Sturmian bounds for He₅H₂¹¹⁺ as an uneven chain

Nuclei 1–7, of charges 2, 1, 2, 2, 2, 1, 2, are fixed on the z axis at 0, 0.6, 1.5, 2.1, 2.7, 3.6 and 4.2. An electron in ℝ³, at distances r₁, …, r₇ from them, has H = −½Δ − 2/r₁ − 1/r₂ − 2/r₃ − 2/r₄ − 2/r₅ − 1/r₆ − 2/r₇ in atomic units. We enclose its ground energy E.

Bounds are rounded outwards (lower ones down, upper ones up), and the ratios Mv/v up for E's lower bound and down for its upper one. Gaps and percentages of −E come from the printed bounds.

The point group D∞h makes the sites within {1,7}, {2,6} and {3,5} equivalent. The table gives the distances Rᵢⱼ, the potential of the other charges Zⱼ, and ⟨H⟩ (rounded up) in each nucleus's own 1s orbital. Distances, overlaps and matrices are shown rounded, but used unrounded.
site | to 1 | to 2 | to 3 | to 4 | to 5 | to 6 | to 7 | Σ Zⱼ/Rᵢⱼ | 1s energy
1 | 0 | 0.6 | 1.5 | 2.1 | 2.7 | 3.6 | 4.2 | 5.45 | −7.10
2 | 0.6 | 0 | 0.9 | 1.5 | 2.1 | 3 | 3.6 | 8.73 | −6.71
3 | 1.5 | 0.9 | 0 | 0.6 | 1.2 | 2.1 | 2.7 | 8.66 | −9.85
4 | 2.1 | 1.5 | 0.6 | 0 | 0.6 | 1.5 | 2.1 | 9.90 | −10.5
Site 4 gives E ≤ −10.5, and merging all 12 units of charge gives E ≥ −72.

In the inner product of −½Δ + k²/2, k/rᵢ = Σₙ Pᵢₙ/n, where Pᵢₙ projects on the n² Sturmians of shell n about site i (hydrogen orbitals, all with exponent k). So H ≥ −k²/2 exactly when K = Σ ZᵢPᵢₙ/n is at most k (Birman–Schwinger). Past shell N, replacing 1/n by 1/(N+1) raises K and gives a lower bound on E, while replacing it by 0 gives an upper bound. As Σₙ Pᵢₙ = 1, either leaves a finite matrix.

For N = 1, K ≤ 6 + ½Σ ZᵢPᵢ₁, and that sum's nonzero eigenvalues are those of Mᵢⱼ = S(Rᵢⱼ)Zⱼ, with the overlap S(R) = (1+kR)e^(−kR). For a positive v, the top one lies between the least and greatest (Mv)ᵢ/vᵢ (Collatz–Wielandt). At k = 7.2, S(0.6) = 0.071, S(0.9) = 0.011, S(1.2) = 0.0017 and the rest are under 0.0005. Here are M, with its columns summed over equivalent sites, and a v:
M | 1,7 | 2,6 | 3,5 | 4 | v | Mv/v
1 | 2.000 | 0.071 | <0.001 | <0.001 | 1 | 2.072
2 | 0.142 | 1.000 | 0.023 | <0.001 | 1 | 1.165
3 | <0.001 | 0.011 | 2.003 | 0.142 | 1 | 2.157
4 | <0.001 | <0.001 | 0.283 | 2 | 1 | 2.284
So K ≤ 6 + 2.284/2 ≤ 7.2, and E ≥ −25.92.
For the upper bound, K ≥ Σ ZᵢPᵢ₁. At k = 3.25, S(0.6) = 0.420, S(0.9) = 0.211, S(1.2) = 0.099, S(1.5) = 0.045, S(2.1) = 0.0085, S(2.7) = 0.0015, S(3) = 0.00063 and the rest are under 0.0005. Here are M, with its columns summed over equivalent sites, and a v:
M | 1,7 | 2,6 | 3,5 | 4 | v | Mv/v
1 | 2.000 | 0.420 | 0.093 | 0.017 | 0 | –
2 | 0.840 | 1.001 | 0.438 | 0.090 | 0 | –
3 | 0.093 | 0.219 | 2.198 | 0.839 | 3 | 3.317
4 | 0.034 | 0.090 | 1.679 | 2 | 4 | 3.259
So K reaches 3.259 ≥ 3.25, and E ≤ −5.28125.

More shells, with k tuned, give these bounds in interval arithmetic. Only functions invariant under D∞h are needed, as the ground state is positive.
N | functions | tail 12/(N+1) | lower | upper | gap/(−E) | time
1 | 4 | 6 | −25.3 | −5.4 | 173% | 20 ms
2 | 11 | 4 | −16.4 | −7.3 | 79% | 20 ms
3 | 22 | 3 | −13.7 | −8.5 | 45% | 20 ms
4 | 36 | 12/5 | −12.6 | −9.3 | 29% | 20 ms
6 | 75 | 12/7 | −11.8 | −10.6 | 10% | 20 ms
8 | 128 | 4/3 | −11.59 | −11.25 | 3.0% | 30 ms
12 | 276 | 12/13 | −11.521 | −11.450 | 0.62% | 60 ms
16 | 480 | 12/17 | −11.508 | −11.480 | 0.24% | 0.2 s
20 | 740 | 4/7 | −11.504 | −11.489 | 0.13% | 0.4 s
From N = 12 to 20 the gap falls like N^−3.0. The upper bound passes site 4's −10.5 by N = 6. An uncertified Ritz calculation in 346 Gaussians gives −11.498.

A cut only misprices the weight beyond it. Here, uncertified, are the N = 20 trial state's weights ⟨Pᵢₙ⟩ in percent, the Gaussians' ⟨1/rᵢ⟩ = −∂E/∂Zᵢ, and the same derivative of the N = 2 lower bound.
site | n=1 | 2 | 3 | 4 | 5 | 6 | 7 | 8 | n>8 | ⟨1/rᵢ⟩ | at N=2
1 | <0.1 | 0.3 | 1.5 | 6.0 | 15.4 | 23.3 | 20.9 | 12.6 | 20.0 | 0.491 | 1.61
2 | 0.6 | 3.3 | 12.6 | 24.1 | 25.2 | 15.9 | 7.7 | 3.7 | 6.9 | 0.707 | 1.62
3 | 26.6 | 31.7 | 25.4 | 10.2 | 3.2 | 1.0 | 0.6 | 0.3 | 1.0 | 1.73 | 2.59
4 | 59.7 | 29.2 | 9.4 | 0.3 | 0.7 | 0.2 | 0.1 | 0.1 | 0.3 | 2.47 | 3.78
So ⟨−½Δ⟩ ≈ −11.50 + 4×0.491 + 2×0.707 + 4×1.73 + 2×2.47 ≈ 3.7. Cutting only some sites from 20 shells to 2 drops the lower bound from −11.51 to −14.21 for {1,7} (24% of −E), −12.35 for {2,6} (7.3%), −11.80 for {3,5} (2.5%) and −11.53 for {4} (0.17%).

Changing the charge of {4}, at N = 20:
charge | E
0.5 | [−8.431, −8.420]
1 | [−9.323, −9.312]
1.5 | [−10.343, −10.331]
2 | [−11.504, −11.489]
2.5 | [−12.825, −12.802]
3 | [−14.325, −14.290]
E is concave in it, with slope −⟨1/r₄⟩. So the chords from 2 to 1.5 and 2.5 prove 2.2 ≤ ⟨1/r₄⟩ ≤ 2.68.